An entropy bound for a polygonal well

(a) A particle in the plane has H = −∇² + N (ħ²/2m = 1), where N = max[|−3x − 3y|, |3x + y|]. Enclose its lowest energy E₀.
(b) As in (a), with N = max[|−4x − y|, |−3x − 3y|].

Bounds are rounded outwards (lower ones down, upper ones up). Percentage gaps come from the rounded numbers as printed.

(a) Cut the polygon N ≤ 1 into triangles from the origin, which come in opposite pairs. Half of the polygon's sides are
  −3x − 3y = 1 from (−1/3, 0) to (2/3, −1): area 1/6, |∇N|² = 18
  3x + y = 1 from (2/3, −1) to (1/3, 0): area 1/6, |∇N|² = 10
So its area is A = 2(1/6 + 1/6) = 2/3, and |∇N|² has the mean μ = 2(3 + 5/3)/(2/3) = 14.

The logarithmic Sobolev inequality and Gibbs's principle give βE₀ ≥ 2 + ln(πβ/Z) for every β > 0, where Z = ∫exp(−βN) = 2A/β². The best β makes the right side 3. The logarithmic Sobolev bound is E₀ ≥ 3(π/(2eA))^(1/3) = 3(3π/(4e))^(1/3) > 2.86.

The state exp(−aN²/2) has the energy μa + √(π/(4a)). The best width of the trial state gives E₀ ≤ 3(πμ/16)^(1/3) = 3(7π/8)^(1/3) < 4.21.

So 2.86 ≤ E₀ ≤ 4.21, a gap of 32% of the upper bound. A grid gives about 3.33 (uncertified).

(b) Half of the polygon's sides are
  −4x − y = 1 from (−4/9, 7/9) to (−2/9, −1/9): area 1/9, |∇N|² = 17
  −3x − 3y = 1 from (−2/9, −1/9) to (4/9, −7/9): area 1/9, |∇N|² = 18
So its area is A = 2(1/9 + 1/9) = 4/9, and |∇N|² has the mean μ = 2(17/9 + 2)/(4/9) = 35/2.

The logarithmic Sobolev bound is E₀ ≥ 3(π/(2eA))^(1/3) = 3(9π/(8e))^(1/3) > 3.27.

The best width of the trial state gives E₀ ≤ 3(πμ/16)^(1/3) = 3(35π/32)^(1/3) < 4.53.

So 3.27 ≤ E₀ ≤ 4.53, a gap of 28% of the upper bound. A grid gives about 3.68 (uncertified).